Raising a lower bound a few Pauli strings at a time: 8 electrons in 6 orbitals of N-methylformamide with its C1–N–C3–O dihedral at 60°

N-methylformamide (C₂H₅NO, SMILES CNC=O, with its heavy atoms numbered from the left), turned about its N–C3 bond so that the dihedral C1–N–C3–O is 60° (from 180°). Bond lengths in Å: C3–O 1.21; N–H8 1.01. We keep 8 electrons in 6 atom-centred combinations of RHF/6-31G* orbitals, and freeze the other 24. They are 1 = sp(N→H8), 2 = s(H8), 3 = p(C3), 4 = p(O), 5 = p(N), 6 = p′(O).

We keep only the states in which each of the orbital pairs (1, 2) and (3, 4) holds one up and one down electron. Orbitals 5 and 6 stay full. Each electron is then a qubit, which is 0 in the first orbital of its pair and 1 in the second. Qubits 1 and 2 are the pairs' up electrons, and 3 and 4 their down electrons. Leaving out states can only raise the energy, so a lower bound for these qubits is not one for the whole active space. In Pauli strings, with rounded coefficients in millihartree and without its constant or any very small terms, H is defined as the average of this sum and its image under the exchange of qubits 1 ↔ 3 and 2 ↔ 4:
−921 X1 − 217 Z1 − 365 X2 + 233 Z2 − 3 Z1X2 + 20 Z1Z2 + 17 X1X3 − 33 X1Z3 + 172 Z1Z3 − 3 Z1X4 + 20 Z1Z4 + 7 X2X4 + 6 X2Z4 + 172 Z2Z4

E₀ is the lowest eigenvalue of this H. Its energy is linear in the moments, the expectation values of Pauli strings. As H is real, we can take the state to be real, so that strings with an odd number of Y's have moment zero. We also average the state over the exchange, so that a string and its image have the same moment. Minimizing ⟨H⟩ over all values of the moments that meet a chosen set of necessary conditions is a semidefinite program, and gives a lower bound (the moment or sum-of-squares hierarchy, or bootstrap).

The conditions that we impose are:
- Box bounds: every moment is within ±1.
- The square O†O has ⟨O†O⟩ ≥ 0 for every real combination O of the operators in a chosen basis, so that their moment matrix ⟨A†B⟩ is positive semidefinite. The basis can hold 1 and any string, times i if it has an odd number of Y's. Products follow from X² = Y² = Z² = 1, XY = iZ, YZ = iX and ZX = iY. A moment enters the program when it first appears in H or in a condition, so a larger basis can bring new unknowns. So we test a candidate on the known part of its matrix, leaving out the operators whose products with it are new moments.

This H is small enough to diagonalize, so we do that first. To make a trial state, we take the main kets of the exact lowest state, and optimize and round their amplitudes. This trial state, which we don't normalize, gives an upper bound. Its kets give the qubits in order, with Z = 1 on 0 and Z = −1 on 1.
ψ = 100|0101⟩ + 96|0100⟩ + 96|0001⟩ + 92|1101⟩ + 92|0111⟩ + 91|1100⟩ + 91|0110⟩ + 91|1001⟩ + 91|0011⟩ + 59|1110⟩ + 59|1011⟩ + 58|1111⟩ + 40|0000⟩ + 38|1000⟩ + 38|0010⟩ + 25|1010⟩
Its energy is U ≈ −1375.183. By the gap we mean U minus the lower bound, and by a gain or loss a rise or fall of the lower bound. We also use E₀ to judge our progress and decide when to stop.

We start with these operators in the basis:
Basis: 1
The bound is then −2189.

At each step we look for single operators or small groups that would rule out the current minimizer, and shortlist them, mainly by cheap estimates that use ψ. We try each candidate by solving again, and keep the one that raises the bound most per operator. Those that we show or work through are picked afterwards: the winner, and a sample that favours large gains and violations. Choices are made before rounding, and ties or very near ties are broken arbitrarily. Gains, losses and computed bounds follow from the rounded gaps, so a very small gain or loss shows as zero. Moments, matrix entries, weights and other diagnostics are each rounded from unrounded values, so they can disagree in the last digits, or show as zero when small. Numbers are computed in floating point unless they are called proved. Proved bounds are rounded outwards, and the windows between them come from the printed numbers. By the minimizer we mean the optimal moments, taken near their analytic centre if they aren't unique.

The dual solution is a certificate: it writes ⟨H⟩ as the bound plus nonnegative terms, such as weighted squares. A term's slack is its value in ψ, so the slacks add up to the gap and show where the bound, or ψ, falls short. In a tight certificate, an operator's square can therefore have a large weight only if the operator nearly annihilates ψ. A certificate's split into squares isn't unique, so squares that we quote in different places can come from different splits.

Step 1. The gap is 814. We try 22 candidates, and show 10.
Terms with most slack, taking at most one from each block: 217(1 − ⟨Z1⟩) has 173; 233(1 + ⟨Z2⟩) has 171.
(a) The minimizer has ⟨Z1⟩ = 1 (0.20 in ψ), ⟨Z1Z3⟩ = −1 (−0.13 in ψ) and ⟨X1⟩ = 1. For O = Z1 − Z1Z3 + 0.5 X1 − 1.2,
⟨O†O⟩ = 3.69 − 4.4⟨Z1⟩ + 2.4⟨Z1Z3⟩ − 1.2⟨X1⟩ = 3.69 − 4.40 − 2.40 − 1.20 = −4.31, against 1.3 in ψ.
Adding X1, Z1 and Z1Z3 would constrain ⟨Z1⟩, ⟨Z1Z3⟩ and ⟨X1⟩, whose box-bound terms have slack 173 + 150 + 34 = 357. They gain 355, though none of them helps alone.
(b) For O = Z3 + 0.7 Z1 − 0.7 iY3,
⟨O†O⟩ = 1.98 + 1.4⟨Z1Z3⟩ − 1.4⟨X1⟩ = 1.98 − 1.40 − 1.40 = −0.82, against 0.45 in ψ.
Adding Z1, iY3 and Z3 would constrain ⟨Z1⟩, ⟨Z1Z3⟩ and ⟨X1⟩, whose box-bound terms have slack 173 + 150 + 34 = 357. They gain 355, though none of them helps alone.
Gains from other candidates: X1, X3 and X1X3 → 34; iY1, Z1 and Z3 → 355; Z1, X1Z3 and Z1Z3 → 213; Z1, iZ1Y3 and Z1Z3 → 355; X2, Z2 and Z2Z4 → 334; X2, X4 and X2X4 → 14; X3 and X1X3 → 34; Z1Z4, Z2Z4 and Z3Z4 → 40.
We keep X1, Z1 and Z1Z3. To see why X1 and the constant go together, note that X1|1101⟩ = |0101⟩. These kets have amplitudes 92 and 100 in ψ, so they cancel in X1 − 0.92. Its square averages to 0.075 in ψ, against 1.0 for X1 alone. The new certificate has X1 in the square of X1 + 0.2 Z1 − 0.19 Z1Z3 − 1.03, with weight 447, and its cross terms with X1 supply all of the coefficient −921 of ⟨X1⟩ in ⟨H⟩.

Step 2. The gap is 459. We try 35 candidates, and show 12.
(a) The minimizer has ⟨Z2⟩ = −1 (−0.27 in ψ) and ⟨Z2Z4⟩ = −1 (−0.25 in ψ). For O = Z2 + Z4 + 1,
⟨O†O⟩ = 3 + 2⟨Z2Z4⟩ + 4⟨Z2⟩ = 3.00 − 2.00 − 4.00 = −3.00, against 1.4 in ψ.
Adding Z2 and Z4 would bring in the new moments ⟨X1Z2⟩, ⟨X1Z4⟩ and ⟨Z1Z2Z3⟩, and constrain ⟨Z2⟩, ⟨Z2Z4⟩, ⟨Z1Z2⟩ and ⟨Z1Z4⟩, whose box-bound terms have slack 171 + 130 + 19 + 19 = 339. They gain 230, and separately they gain 16 and 16.
(b) The minimizer has ⟨X1X3⟩ = −1 (0.95 in ψ; coefficient 17 in ⟨H⟩, counting every term with this moment) and ⟨X1⟩ = 0.97. For O = X1 − X1X3 − 1,
⟨O†O⟩ = 3 − 4⟨X1⟩ + 2⟨X1X3⟩ = 3.00 − 3.88 − 2.00 = −2.88, against 1.0 in ψ.
Adding X1X3 would bring in the new moment ⟨Y1Y3⟩, and constrain ⟨X1X3⟩, whose box-bound term has slack 33. It gains 33.
Gains from other candidates: Z2, Z4 and Z2Z4 → 270; Z2 and Z2Z4 → 194; X3 → 51; iY3 → 16; Z1Z2 → 33; Z1X3 → 27; Z1Z4 → 33; X2Z3 → 2; Z2Z3 → 14; Z3Z4 → 14.
We keep Z2 and Z4.

Step 3. The gap is 228.5. We try 50 candidates, and show 11.
(a) The minimizer has ⟨Z2Z4⟩ = −0.75 (−0.25 in ψ) and ⟨X2⟩ = 1. For O = Z2 − 0.8 iY2 + 0.6 Z4,
⟨O†O⟩ = 2 − 1.6⟨X2⟩ + 1.2⟨Z2Z4⟩ = 2.00 − 1.60 − 0.90 = −0.50, against 0.27 in ψ.
Adding iY2 would constrain ⟨X2⟩, whose box-bound term has slack 39. It gains 130.4.
(b) For O = Z4 − 0.8 iY4 + 0.6 Z2,
⟨O†O⟩ = 2 − 1.6⟨X2⟩ + 1.2⟨Z2Z4⟩ = 2.00 − 1.60 − 0.90 = −0.50, against 0.27 in ψ.
Adding iY4 would constrain ⟨X2⟩, whose box-bound term has slack 39. It gains 130.4.
Gains from other candidates: X3 → 51.1; iY3 → 15.7; Z3 → 24.3; Z1X2 and Z1X4 → 20.6; X1X4 → 5.5; Z1X4 → 5.0; X2Z3 → 2.2; Z2Z4 → 39.3; Z1X2Z4 → 2.3.
We keep iY2. Note that iY2|0001⟩ = Z2|0101⟩. These kets have amplitudes 96 and 100 in ψ, so they cancel in iY2 − 0.96 Z2. Its square averages to 0.20 in ψ, against 1.0 for iY2 alone. The new certificate has iY2 in the square of Z2 − 0.89 iY2 + 0.42 Z4 + 0.4 + …, with weight 205, and its cross terms with iY2 supply all of the coefficient −365 of ⟨X2⟩ in ⟨H⟩.

In tables, O combines the new operators, and perhaps some already in the basis, so that its square has a negative average at the minimizer.

Step 4. The gap is 98.1. We try 51 candidates, and show 8.
Terms with most slack: 17(1 + ⟨X1X3⟩) has 33; 33(1 − ⟨X1Z3⟩) has 25.
The off-diagonal moments that lower the minimizer's energy most, relative to ψ, are ⟨X1X3⟩ = −1 (0.95 in ψ; coefficient 17 in ⟨H⟩), ⟨X1Z3⟩ = 1 (0.24 in ψ; coefficient −33 in ⟨H⟩) and ⟨X2X4⟩ = −1 (0.89 in ψ; coefficient 7 in ⟨H⟩).
add | O | ⟨O†O⟩ | in ψ | gain
X3 | X1 + X3 − 1 | −2.9 | 1.0 | 60.5
Z3 | Z2 − 0.7 iY2 + 0.7 Z3 | −0.63 | 0.64 | 34.6
Z1X2, Z1X4 | Z1X2 + Z1X4 − 0.8 Z1Z3 − 0.8 | −5.3 | 3.7 | 22.9
iZ1Y2 | Z2 − 0.7 iZ1Y2 − 0.6 iY2 | −0.48 | 0.69 | 2.5
Z1Z4 | X1 − Z1Z4 − 1.4 | −1.5 | 1.1 | 10.8
X2Z3 | X2Z3 − 0.7 Z1Z3 − 0.7 | −1.0 | 1.3 | 9.4
Z1X2X4 | Z1 + 0.7 Z4 + 0.7 Z1X2X4 | −0.79 | 3.1 | 5.0
Z1Z3X4 | Z1 + 0.7 Z4 − 0.7 Z1Z3X4 | −0.79 | 1.6 | 2.3
We keep X3. Note that X3|0111⟩ = |0101⟩. These kets have amplitudes 92 and 100 in ψ, so they cancel in X3 − 0.92. Its square averages to 0.075 in ψ, against 1.0 for X3 alone. The new certificate has X3 in the square of X3 − 0.34 Z2 + 0.3 iY2 − 1.19 + …, with weight 66, and its cross terms with X3 supply −156 of the coefficient −921 of ⟨X1⟩ in ⟨H⟩.

Step 5. The gap is 37.6. We try 50 candidates, and show 9.
Terms with most slack: 7.0(1 + ⟨X2X4⟩) has 13; the square of X3 − 0.73 Z2 + 0.64 iY2 − 1.13 + … with weight 62 has 9; 6.0(1 + ⟨X2Z4⟩) has 3.8.
(a) The minimizer has ⟨Z1X4⟩ = 1 (0.18 in ψ; coefficient −3 in ⟨H⟩), ⟨X2Z4⟩ = −1 (−0.37 in ψ; coefficient 6 in ⟨H⟩) and ⟨Z1Z2⟩ = 0.00. For O = Z1Z2X4 + 0.7 Z1 − 0.7 Z2,
⟨O†O⟩ = 1.98 + 1.4⟨X2Z4⟩ − 1.4⟨Z1X4⟩ − 0.98⟨Z1Z2⟩ = 1.98 − 1.40 − 1.40 + 0.00 = −0.82, against 1.3 in ψ.
Adding Z1Z2X4 would bring in 4 new moments, and constrain ⟨X2Z4⟩ and ⟨Z1X4⟩, whose box-bound terms have slack 3.8 + 2.5 = 6.3. It gains 2.3.
(b) The minimizer has ⟨X2X4⟩ = −1 (0.89 in ψ; coefficient 7 in ⟨H⟩) and ⟨X2⟩ = 0.88. For O = iY2 − Z2 + Z2X4,
⟨O†O⟩ = 3 − 4⟨X2⟩ + 2⟨X2X4⟩ = 3.00 − 3.52 − 2.00 = −2.52, against 1.2 in ψ.
Adding Z2X4 would bring in 4 new moments, and constrain ⟨X2X4⟩ and ⟨X2Z4⟩, whose box-bound terms have slack 13.2 + 3.8 = 17.0. It gains 13.1.
Gains from other candidates: X2 and X4 → 21.0; X2, X4 and X2X4 → 24.9; Z1X2 and Z1X4 → 15.5; Z1X3 → 8.0; iY2X4 → 11.7; iZ3Y4 → 1.3; X1Z3X4 → 2.9.
We keep Z2X4. Note that Z2X4|0100⟩ = Z2|0101⟩. These kets have amplitudes 96 and 100 in ψ, so they cancel in Z2X4 − 0.96 Z2. Its square averages to 0.20 in ψ, against 1.0 for Z2X4 alone. The new certificate has Z2X4 in the square of Z2 − 0.87 Z2X4 − 0.33 iY2 − 0.28 + …, with weight 12, and its cross terms with Z2X4 supply all of the coefficient 7 of ⟨X2X4⟩ in ⟨H⟩.

If a square averages to −v at the minimizer, forcing it up to zero should raise the bound by about kv²/2, where k is its stiffness. A new operator often gains more than that, since it allows other squares too. One extra solve gives the stiffness of every square: 1/k = gᵀ(∇²Φ)⁻¹g, where g is the gradient of that average with respect to the independent moments, and Φ = −μ Σ log det is the interior-point solver's barrier, summed over the blocks and scalar inequalities, at the central path's point with μ = gap/200. These estimates can be a poor guide, so we leave them out at steps where box bounds account for much of the gap, and out of a step's table, or its set of worked examples, if that has an estimate far above the gap.

Step 6. The gap is 24.54. We try 51 candidates, and show 13.
(a) The minimizer has ⟨Z1X2⟩ = 1 (0.18 in ψ; coefficient −3 in ⟨H⟩), ⟨Z1X4⟩ = 1 (0.18 in ψ; coefficient −3 in ⟨H⟩) and ⟨Z1Z3⟩ = −0.14. For O = Z1X2 − 0.7 Z1Z3 − 0.7,
⟨O†O⟩ = 1.98 − 1.4⟨Z1X4⟩ − 1.4⟨Z1X2⟩ + 0.98⟨Z1Z3⟩ = 1.98 − 1.40 − 1.40 − 0.14 = −0.96, against 1.3 in ψ.
Adding Z1X2 would bring in the new moments ⟨Z1X2X3⟩ and ⟨Z1X2Z4⟩, and give the enlarged matrix the lowest eigenvalue −0.75, whose eigenvector's square has stiffness 87, which suggests a gain of 24. It gains 3.67.
(b) The minimizer has ⟨X1Z3⟩ = 0.50 (0.24 in ψ; coefficient −33 in ⟨H⟩), ⟨X1⟩ = 0.95, ⟨Z1⟩ = 0.22 and ⟨X1X3⟩ = 0.86. For O = X1 + 0.8 iY1X3 − 0.4 Z1 − 0.8,
⟨O†O⟩ = 2.44 − 1.6⟨X1Z3⟩ − 1.6⟨X1⟩ − 0.64⟨X1X3⟩ + 0.64⟨Z1⟩ = 2.44 − 0.80 − 1.52 − 0.55 + 0.14 = −0.29, against 0.041 in ψ.
Adding iY1X3 would bring in the new moment ⟨Y1Y2X3⟩, and give eigenvalue −0.15 and stiffness 570, so we expect 6.4. It gains 7.99.
Gains from other candidates: iY1 → 8.69; iY1 and X1X2 → 14.40; iY4 → 5.21; iX1Y3 → 7.80; iY1Z3 → 8.64; Z1X4 → 3.74; X2X3 → 3.13; X2Z4 → 4.29; Z1Z3X4 → 2.39; Y2X3Y4 → 2.08; iZ2X3Y4 → 5.92.
We keep iY1. Note that iY1|1101⟩ = Z1|0101⟩. These kets have amplitudes 92 and 100 in ψ, so they cancel in iY1 − 0.92 Z1. Its square averages to 0.075 in ψ, against 1.0 for iY1 alone. The new certificate has iY1 in the square of X1 + 0.86 iY1 − 0.63 Z1 − 0.24 Z1Z3 − 1.31 + …, with weight 32, and its cross terms with iY1 supply −13 of the coefficient −33 of ⟨X1Z3⟩ in ⟨H⟩.

Step 7. The gap is 15.85. We try 50 candidates, and show 13.
(a) The minimizer has ⟨Z1X2⟩ = 1 (0.18 in ψ; coefficient −3 in ⟨H⟩) and ⟨X1⟩ = 0.96. For O = Z1 − 0.7 iY1 − 0.7 X2,
⟨O†O⟩ = 1.98 − 1.4⟨X1⟩ − 1.4⟨Z1X2⟩ = 1.98 − 1.34 − 1.40 = −0.76, against 0.38 in ψ.
Adding X2 would bring in the new moments ⟨X1X2⟩, ⟨X1X4⟩ and ⟨Z1X2Z3⟩. It gains 6.78.
(b) The minimizer has ⟨Z1X4⟩ = 1 (0.18 in ψ; coefficient −3 in ⟨H⟩) and ⟨Z1Z3⟩ = −0.14. For O = Z1X2 − 0.7 Z1Z3 − 0.7,
⟨O†O⟩ = 1.98 − 1.4⟨Z1X4⟩ − 1.4⟨Z1X2⟩ + 0.98⟨Z1Z3⟩ = 1.98 − 1.40 − 1.40 − 0.14 = −0.96, against 1.3 in ψ.
Adding Z1X2 would bring in the new moments ⟨X1X2⟩, ⟨Z1X2X3⟩ and ⟨Z1X2Z4⟩. It gains 3.82.
Gains from other candidates: X4 → 5.92; X1X2 → 5.71; Z1X4 → 5.08; Z2Z3 → 4.27; X2X4 → 3.22; iY2X4 → 2.44; iZ2Y4 → 6.54; Z3X4 → 3.81; iX1Y2Z4 → 3.46; iX1Z2Y4 → 5.97; iZ2X3Y4 → 5.80.
We keep X2.

Step 8. The gap is 9.07. We try 51 candidates, and show 7.
(a) The minimizer has ⟨Z1X4⟩ = 1 (0.18 in ψ; coefficient −3 in ⟨H⟩) and ⟨X1⟩ = 0.96. For O = Z1 − 0.7 iY1 − 0.7 X4,
⟨O†O⟩ = 1.98 − 1.4⟨X1⟩ − 1.4⟨Z1X4⟩ = 1.98 − 1.34 − 1.40 = −0.76, against 0.38 in ψ.
Adding X4 gains 5.28.
(b) The minimizer has ⟨X1X4⟩ = 0.92. For O = X1X2X4 − 0.7 X2 + 0.7 iY1X2,
⟨O†O⟩ = 1.98 − 1.4⟨X1X4⟩ − 1.4⟨Z1X4⟩ = 1.98 − 1.29 − 1.40 = −0.71, against 0.52 in ψ.
Adding iY1X2 and X1X2X4 would bring in 5 new moments. They gain 2.53, and separately they gain 0.07 and 0.23.
Gains from other candidates: iY4 → 3.18; iY1X2, Z1X2 and X1X2X4 → 2.93; X1X4 → 2.49; iY1X4 → 2.25; Z2Z4 → 4.34.
We keep X4.

Step 9. The gap is 3.79. We try 50 candidates, and show 10.
Terms with most slack: the square of Z2 − 0.9 iY2 + 0.75 X1 + 0.52 Z4 + … with weight 105 has 2.3.
Off the diagonal, the energy is lowered most by ⟨X2X4⟩ = 0.83 (0.89 in ψ; coefficient 7 in ⟨H⟩).
add | lowest eigenvector of the enlarged matrix | eigenvalue −v | eigenvector's square in ψ | k | kv²/2 | gain
Z3 | 0.5 Z1 + 0.4 Z2 − 0.4 iY1 + 0.2 Z3 + … | −0.035 | 0.015 | 4500 | 2.8 | 1.98
iY4 | 0.5 iY4 − 0.5 Z4 − 0.4 X1 − 0.3 Z2X4 + … | −0.031 | 0.0063 | 3400 | 1.6 | 2.22
Z1X2, iZ1Y2 | 0.5 X1 − 0.4 iY1 + 0.3 Z1 − 0.6 + … | −0.0078 | 0.020 | 1700 | 0.05 | 0.49
iY1Z4 | 0.6 X1 + 0.5 Z1 − 0.4 iY1 − 0.1 iY1Z4 + … | −0.0040 | 0.026 | 4700 | 0.04 | 0.10
Z1Z4 | 0.6 X1 + 0.2 Z1 − 0.1 Z1Z4 − 0.7 + … | −0.013 | 0.015 | 10000 | 0.85 | 1.21
X2X4 | 0.6 Z2 − 0.5 iY2 + 0.4 X2 − 0.3 X2X4 + … | −0.0064 | 0.0011 | 200000 | 4.1 | 1.52
iY2Z4 | 0.6 X2 − 0.4 Z2 − 0.4 X3 − 0.3 iY2Z4 + … | −0.041 | 0.025 | 27 | 0.02 | 1.37
iZ2Y4 | 0.5 X4 + 0.4 Z2X4 − 0.4 Z2 − 0.4 iZ2Y4 + … | −0.071 | 0.022 | 31 | 0.08 | 2.09
Z1X2Z3 | 0.5 Z1Z3 − 0.4 Z1X2Z3 − 0.4 X2 + 0.6 + … | −0.10 | 0.055 | 4.0 | 0.02 | 0.05
Z1Z3X4 | 0.5 Z1Z3 − 0.5 Z1Z3X4 − 0.4 X4 + 0.6 + … | −0.10 | 0.065 | 2.6 | 0.01 | 0.04
We keep iY4. The new certificate has iY4 in the square of iY4 − 0.94 Z4 − 0.32 Z2X4 − 0.37 + …, with weight 122, and its cross terms with iY4 supply −230 of the coefficient −365 of ⟨X2⟩ in ⟨H⟩.

Step 10. The gap is 1.569. We try 50 candidates, and show 7.
Terms with most slack: the square of X1 + 0.51 Z1 + 0.45 Z2 − 0.7 + … with weight 78 has 0.85.
Off the diagonal, the energy is lowered most by ⟨X2X4⟩ = 0.85 (0.89 in ψ; coefficient 7 in ⟨H⟩), ⟨Z1X4⟩ = 0.23 (0.18 in ψ; coefficient −3 in ⟨H⟩) and ⟨Z1X2⟩ = 0.22 (0.18 in ψ; coefficient −3 in ⟨H⟩).
add | eigenvector | −v | in ψ | k | kv²/2 | gain
Z3 | 0.6 Z1 − 0.5 iY1 + 0.4 X3 + 0.2 Z3 + … | −0.032 | 0.019 | 1800 | 0.92 | 1.038
Y1Y2 | 0.7 X1 − 0.1 Z1Z3 + 0.04 Y1Y2 − 0.7 + … | −0.0019 | 0.0016 | 58000 | 0.10 | 0.259
iY1X3 | 0.6 Z1 − 0.5 iY1X3 + 0.4 X1 − 0.3 + … | −0.013 | 0.0076 | 2000 | 0.17 | 0.947
iY2Z4 | 0.5 X1 − 0.4 X4 + 0.4 Z2 + 0.4 iY2Z4 + … | −0.030 | 0.0086 | 270 | 0.12 | 1.131
iZ2Y4 | 0.5 X4 − 0.4 Z2 − 0.4 X1 − 0.4 iZ2Y4 + … | −0.039 | 0.0078 | 210 | 0.16 | 1.131
X1Y2Y4 | 0.6 X1 + 0.5 Z2 − 0.4 Z2X4 − 0.3 X1Y2Y4 + … | −0.022 | 0.014 | 440 | 0.11 | 0.350
X1Z2Z4 | 0.6 X1 + 0.5 Z2 + 0.4 Z4 + 0.3 X1Z2Z4 + … | −0.026 | 0.014 | 260 | 0.088 | 0.331
We keep iY2Z4.

Step 11. The gap is 0.438. We try 51 candidates, and show 6.
add | eigenvector | −v | in ψ | k | kv²/2 | gain
Z3 | 0.5 Z1 + 0.5 X3 − 0.4 iY1 + 0.2 Z3 + … | −0.017 | 0.0005 | 1200 | 0.17 | 0.417
X1Z3 | 0.6 iY1 − 0.5 Z1 − 0.4 X3 − 0.2 X1Z3 + … | −0.0068 | 0.00059 | 8700 | 0.20 | 0.416
iY1X3 | 0.5 X1 − 0.5 iY1X3 + 0.4 Z1 − 0.4 + … | −0.0072 | 0.00062 | 1100 | 0.029 | 0.296
Y1Y3, iY1Z3, Y1Y4 | 0.7 Y1Y3 + 0.6 iY1Z3 − 0.4 iY1 + 0.2 Z1 + … | −0.0018 | 0.0024 | 28000 | 0.045 | 0.351
Z1X3 | 0.6 X1 + 0.4 iY1 − 0.4 Z1X3 − 0.6 + … | −0.0041 | 0.0013 | 14000 | 0.12 | 0.353
iZ1Y2Z4 | 0.6 X1 − 0.3 iY4 + 0.022 iZ1Y2Z4 − 0.6 + … | −0.00042 | 0.00041 | 110000 | 0.010 | 0.035
We keep Z3. The new certificate has Z3 in the square of Z1 − 0.99 iY1 + 0.19 Z3 − 0.15 X1 + …, with weight 426, and its cross terms with Z3 supply −24 of the coefficient −33 of ⟨X1Z3⟩ in ⟨H⟩.

With 14 operators added, the bound is −1375.204 and the gap is 0.021. We stop here, because little is left to gain in this way.

Putting every allowed operator into the basis would leave a gap of 0.010.

To see which of the first 10 choices still matter, we take each out of the final basis in turn:
operators | gain when added | loss if removed now
X1, Z1, Z1Z3 | 355 | 225.1
Z2, Z4 | 230 | 43.7
iY2 | 130.4 | 0.003
X3 | 60.5 | 33.2
Z2X4 | 13.1 | 0.000
iY1 | 8.69 | 4.17
X2 | 6.78 | 0.015
X4 | 5.28 | 0.022
iY4 | 2.22 | 0.044
iY2Z4 | 1.131 | 0.510

The sum-of-squares certificate for the conditions that we chose, rounded to rational numbers and verified in exact arithmetic, proves E₀ ≥ −1375.204. These are some of its main squares:
weight | operator | slack
438 | Z1 − iY1 + 0.18 Z3 − 0.17 X1 + … | 0.007
146 | Z4 − 0.8 iY4 + 0.57 Z2 + 0.57 + … | 0.006
34 | Z2 − 0.95 iY2 + 0.4 iY4 + 0.27 + … | 0.003
7.4 | X1 + 0.95 X3 − 0.37 Z1Z3 − 1.97 + … | 0.003
2.0 | X4 − 0.56 iY2Z4 + 0.53 X2 − 1.35 + … | 0.001

With the trial state, we have proved −1375.204 ≤ E₀ ≤ −1375.183, a window of 0.021. Our earlier diagonalization gave E₀ ≈ −1375.193, so the lower bound is off by 0.011 and the upper by 0.010.